Magnetization steps of spins 3/2 on a ring of 4 with a dangling site on each vertex

All 8 sites have spin s = 3/2. H = Σ J Sᵢ·Sⱼ over 8 bonds:
J = 1 on 1–2, 1–4, 1–5, 2–3, 2–6, 3–4, 3–7, 4–8
Bound the lowest energy E(S) of each total spin. With M the total Sᶻ, which M are provably the ground state's in H − hM?

Bounds on E(S) are rounded outwards (lower ones down, upper ones up), and the largest ε is rounded up. Gaps, steps and percentages come from the printed numbers.

The polarized state has E(12) = 8×2.25 = 18. A magnon Σ uᵢS⁻ᵢ lowers this by ε if εuᵢ = Σⱼ J sⱼ(uᵢ − uⱼ). Here Σⱼ J sⱼ is 4.5 on {1,2,3,4} and 1.5 on {5,6,7,8}, which leads to ε(ε − 3)(ε² − 6ε + 9/2)²(ε² − 9ε + 9) = 0. The largest ε is the top root of ε² − 9ε + 9, just under 7.8542. With each spin split into 2s spins 1/2, magnons are bosons whose hard cores and SᶻSᶻ repulsion (J > 0) only raise the energy, so E(12 − k) ≥ 18 − 7.8542k, and ε is the saturation field.

For S = 10, split H − 7M into solvable pieces, whose minima add up to a lower bound. S(A) sums the spins on the sites A, and a ⊗ b → c gives the sizes of two spins and of their sum. M′ is a piece's own M:
  S₁·S₅ − 3M′ is least at 3/2 ⊗ 3/2 → 2: −0.75 − 3×2 = −6.75; likewise S₂·S₆, S₃·S₇ and S₄·S₈
  S(1,3)·S(2,4) − 4M′ is least at 3 ⊗ 3 → 3: −6 − 4×3 = −18
The pieces' fields total 4 + 3 = 7 on 1, 2, 3, 4; 3 on 5, 6, 7, 8. The field missing on single spins costs at most 4×4×(3/2) = 24. The sum is −4×6.75 − 18 − 24 = −69, so at M = S, E(S) ≥ −69 + 7S.

A moment bound minimizes ⟨H⟩ requiring only ⟨O†O⟩ ≥ 0 for spin polynomials O of a given degree (at degree 3, scalars and vectors on connected sites), and that S² acts as S(S+1) in the moments used. From degree 2 it also uses two facts about a sector's lowest state: ⟨[H, Sᵢ·Sⱼ×Sₖ]⟩ = 0, and ⟨[O, [H, O]]⟩ ≥ 0 for O = Σ c Sᵢ·Sⱼ. At S = 10 the sizes are 7 (<0.1 s), 78 (0.1 s) and 181 (0.2 s) moments. Certified bounds on E(S), with the pieces retuned for each S:
S | multiplets | magnons ≥ | pieces ≥ | degree 1 ≥ | degree 2 ≥ | degree 3 ≥ | trial ≤
11 | 7 | 10.145 | 9.000 | −2.840 | 10.086 | 10.145 | 10.146
10 | 28 | 2.291 | 1.000 | −8.688 | 3.140 | 3.247 | 3.253
9 | 84 | −5.563 | −6.000 | −13.639 | −2.851 | −2.703 | −2.689
8 | 202 | −13.417 | −12.000 | −17.741 | −7.903 | −7.718 | −7.692
7 | 406 | −21.271 | −16.000 | −21.062 | −12.043 | −11.821 | −11.774
6 | 700 | −29.126 | −19.000 | −23.689 | −15.298 | −15.042 | −14.967
5 | 1044 | −36.980 | −21.000 | −25.726 | −17.660 | −17.428 | −17.345
4 | 1351 | −44.834 | −22.000 | −27.275 | −19.338 | −19.154 | −19.081
3 | 1505 | −52.688 | −22.500 | −28.422 | −20.513 | −20.371 | −20.314
2 | 1400 | −60.542 | −23.000 | −29.231 | −21.297 | −21.194 | −21.155
1 | 1000 | −68.397 | −23.500 | −29.748 | −21.767 | −21.703 | −21.681
0 | 364 | −76.251 | −24.000 | −30.001 | −21.985 | −21.941 | −21.935

Relative to the spectrum's width, about 18 + 21.935 = 39.935, the worst gaps to the trial energies are 136% for magnons (at S = 0), 11% for pieces (at S = 8), 33% for degree 1 (at S = 11), 0.83% for degree 2 (at S = 6) and 0.21% for degree 3 (at S = 5).

M = S is lowest wherever its trial energy − hS is below the lower bound − hS′ of every other spin S′. That proves these steps below saturation:
  M = 0 between h = 0 and −21.703 + 21.935 = 0.232
  M = 1 between h = −21.681 + 21.941 = 0.26 and −21.194 + 21.681 = 0.487
  M = 2 between h = −21.155 + 21.703 = 0.548 and −20.371 + 21.155 = 0.784
  M = 3 between h = −20.314 + 21.194 = 0.88 and −19.154 + 20.314 = 1.16
  M = 4 between h = −19.081 + 20.371 = 1.29 and −17.428 + 19.081 = 1.653
  M = 5 between h = −17.345 + 19.154 = 1.809 and −15.042 + 17.345 = 2.303
  M = 6 between h = −14.967 + 17.428 = 2.461 and −11.821 + 14.967 = 3.146
  M = 7 between h = −11.774 + 15.042 = 3.268 and −7.718 + 11.774 = 4.056
  M = 8 between h = −7.692 + 11.821 = 4.129 and −2.703 + 7.692 = 4.989
  M = 9 between h = −2.689 + 7.718 = 5.029 and 3.247 + 2.689 = 5.936
  M = 10 between h = 3.253 + 2.703 = 5.956 and 10.145 − 3.253 = 6.892
  M = 11 between h = 10.146 − 3.247 = 6.899 and 18 − 10.146 = 7.854
The widest of these, at 11/12 of the full M, spans 12% of the saturation field. The graph is bipartite, so Lieb–Mattis gives S = 0 at h = 0 without any numerics.